Temple's inequality for a three-term power-law potential on the half-line

(a) A particle on the half-line x > 0, with ψ(0) = 0, has H = −d²/dx² + V with V = x²/20 + 1/x + 2/x² (ħ²/2m = 1). E₀ is its lowest energy. Enclose E₀ from the mean and variance of H in simple states, with a proved bound on the next level.
(b) As in (a), with V = x²/10 + 1/x + 2/x².
(c) As in (a), with V = x²/2 + 1/x + 2/x².

Bounds are rounded outwards (lower ones down, upper ones up), and energy variances are rounded up. Gaps and percentages come from the rounded numbers as printed.

(a) Writing ψ = xf(x) makes f a radial function in 3 dimensions, with ∇²f = f″ + 2f′/x and weight x².

Let E₁ be the next level. The isotonic potential V₀ = x²/25 + 2/x² has levels eₙ = (1/5)(4n + 5). Since
  x(V − V₀ − 2/5) = x³/100 − 2x/5 + 1 = (x − 4)²(x/100 + 1/25) + (1/25)(x − 3)² ≥ 0
min–max gives E₁ ≥ 9/5 + 2/5 = 11/5.

If E₁ ≥ ρ, then (H − E₀)(H − ρ) ≥ 0, so a state of mean energy η < ρ and variance σ² gives Temple's bounds η − σ²/(ρ − η) ≤ E₀ ≤ η. Take ρ = 11/5.

For f = φ = x⁴ e^(−3x/2), (H + 9/4)f = (x²/20 + 16/x − 18/x²)φ. Averaging over the normalized φ², ⟨xⁿ⁺¹⟩/⟨xⁿ⟩ = (n + 11)/3, so ⟨1/x⁴⟩ = 9/560, ⟨1/x³⟩ = 3/80, ⟨1/x²⟩ = 1/10, ⟨1/x⟩ = 3/10, ⟨x⟩ = 11/3, ⟨x²⟩ = 44/3 and ⟨x⁴⟩ = 8008/27. Then
  (f, (H + 9/4)f) = ⟨x²/20 + 16/x − 18/x²⟩ = 11/15 + 24/5 − 9/5 = 56/15
  ‖(H + 9/4)f‖² = ⟨x⁴/400 + 8x/5 − 9/5 + 256/x² − 576/x³ + 324/x⁴⟩ = 1001/1350 + 88/15 − 9/5 + 128/5 − 108/5 + 729/140 = 264889/18900
so η = −9/4 + 56/15 = 89/60 and σ² = 264889/18900 − (56/15)² = 293/3780. Thus E₀ ≥ 89/60 − (293/3780)/(11/5 − 89/60) = 74507/54180 > 1.375.

So 1.375 ≤ E₀ ≤ 1.484, a gap of 24% of the zero-point energy (0.454). Numerically (uncertified) E₀ ≈ 1.4574. On the same scale the lower bound misses it by 18%, and the upper by 5.9%. Weinstein's η − σ, which is first order in σ, gives only E₀ ≥ 1.204 for this state.

(b) The isotonic potential V₀ = 9x²/100 + 2/x² has levels eₙ = (3/10)(4n + 5). Since
  x(V − V₀ − 2/5) = x³/100 − 2x/5 + 1 = (x − 4)²(x/100 + 1/25) + (1/25)(x − 3)² ≥ 0
min–max gives E₁ ≥ 27/10 + 2/5 = 31/10.

Take ρ = 31/10.

For f = φ = x³ e^(−3x/2), (H + 9/4)f = (x²/10 + 13/x − 10/x²)φ. Averaging over the normalized φ², ⟨xⁿ⁺¹⟩/⟨xⁿ⟩ = (n + 9)/3, so ⟨1/x⁴⟩ = 27/560, ⟨1/x³⟩ = 9/112, ⟨1/x²⟩ = 9/56, ⟨1/x⟩ = 3/8, ⟨x⟩ = 3, ⟨x²⟩ = 10 and ⟨x⁴⟩ = 440/3. Then
  (f, (H + 9/4)f) = ⟨x²/10 + 13/x − 10/x²⟩ = 1 + 39/8 − 45/28 = 239/56
  ‖(H + 9/4)f‖² = ⟨x⁴/100 + 13x/5 − 2 + 169/x² − 260/x³ + 100/x⁴⟩ = 22/15 + 39/5 − 2 + 1521/56 − 585/28 + 135/28 = 15419/840
so η = −9/4 + 239/56 = 113/56 and σ² = 15419/840 − (239/56)² < 0.142. Thus E₀ ≥ 113/56 − 0.142/(31/10 − 113/56) > 1.886.

So 1.886 ≤ E₀ ≤ 2.018, a gap of 20% of the zero-point energy (0.648). Numerically (uncertified) E₀ ≈ 1.9876. On the same scale the lower bound misses it by 16%, and the upper by 4.7%. Weinstein's η − σ, which is first order in σ, gives only E₀ ≥ 1.641 for this state.

(c) The isotonic potential V₀ = 4x²/9 + 2/x² has levels eₙ = (2/3)(4n + 5). Since
  x(V − V₀ − 2/3) = x³/18 − 2x/3 + 1 = (x − 2)²(x/18 + 2/9) + 1/9 ≥ 0
min–max gives E₁ ≥ 6 + 2/3 = 20/3.

Take ρ = 20/3.

For f = φ = x^(5/2) e^(−2x), (H + 4)f = (x²/2 + 15/x − 27/(4x²))φ. Averaging over the normalized φ², ⟨xⁿ⁺¹⟩/⟨xⁿ⟩ = (n + 8)/4, so ⟨1/x⁴⟩ = 32/105, ⟨1/x³⟩ = 32/105, ⟨1/x²⟩ = 8/21, ⟨1/x⟩ = 4/7, ⟨x⟩ = 2, ⟨x²⟩ = 9/2 and ⟨x⁴⟩ = 495/16. Then
  (f, (H + 4)f) = ⟨x²/2 + 15/x − 27/(4x²)⟩ = 9/4 + 60/7 − 18/7 = 33/4
  ‖(H + 4)f‖² = ⟨x⁴/4 + 15x − 27/4 + 225/x² − 405/(2x³) + 729/(16x⁴)⟩ = 495/64 + 30 − 27/4 + 600/7 − 432/7 + 486/35 = 154269/2240
so η = −4 + 33/4 = 17/4 and σ² = 154269/2240 − (33/4)² = 1809/2240. Thus E₀ ≥ 17/4 − (1809/2240)/(20/3 − 17/4) = 63593/16240 > 3.915.

For f = (1 − x + 2x²)φ with φ = x² e^(−3x), (H − 4)f = (x⁴ − x³/2 − 51x²/2 + 75x − 74 + 29/x − 4/x²)φ. Averaging over the normalized φ², ⟨xⁿ⁺¹⟩/⟨xⁿ⟩ = (n + 7)/6, so ⟨1/x⁴⟩ = 18/5, ⟨1/x³⟩ = 9/5, ⟨1/x²⟩ = 6/5, ⟨1/x⟩ = 1, ⟨x⟩ = 7/6, ⟨x²⟩ = 14/9, ⟨x³⟩ = 7/3, ⟨x⁴⟩ = 35/9, ⟨x⁵⟩ = 385/54, ⟨x⁶⟩ = 385/27, ⟨x⁷⟩ = 5005/162 and ⟨x⁸⟩ = 35035/486. Then
  ‖f‖² = ⟨4x⁴ − 4x³ + 5x² − 2x + 1⟩ = 140/9 − 28/3 + 70/9 − 7/3 + 1 = 38/3
  (f, (H − 4)f) = ⟨2x⁶ − 2x⁵ − 99x⁴/2 + 175x³ − 497x²/2 + 207x − 111 + 33/x − 4/x²⟩ = 770/27 − 385/27 − 385/2 + 1225/3 − 3479/9 + 483/2 − 111 + 33 − 24/5 = 302/135
  ‖(H − 4)f‖² = ⟨x⁸ − x⁷ − 203x⁶/4 + 351x⁵/2 + 1709x⁴/4 − 3693x³ + 9362x² − 12575x + 10030 − 4892/x + 1433/x² − 232/x³ + 16/x⁴⟩ = 35035/486 − 5005/162 − 78155/108 + 5005/4 + 59815/36 − 8617 + 131068/9 − 88025/6 + 10030 − 4892 + 8598/5 − 2088/5 + 288/5 = 15511/4860
so η = 4 + (302/135)/(38/3) = 3571/855 and σ² = (15511/4860)/(38/3) − (151/855)² < 0.221. Thus E₀ ≥ 3571/855 − 0.221/(20/3 − 3571/855) > 4.087.

So 4.087 ≤ E₀ ≤ 4.177, a gap of 6.1% of the zero-point energy (1.47). Numerically (uncertified) E₀ ≈ 4.1511. On the same scale the lower bounds 3.915 and 4.087 miss it by 16% and 4.4%, and the upper bounds 4.250 and 4.177 by 6.7% and 1.8%. Weinstein's η − σ, which is first order in σ, gives only E₀ ≥ 3.706 for the last state.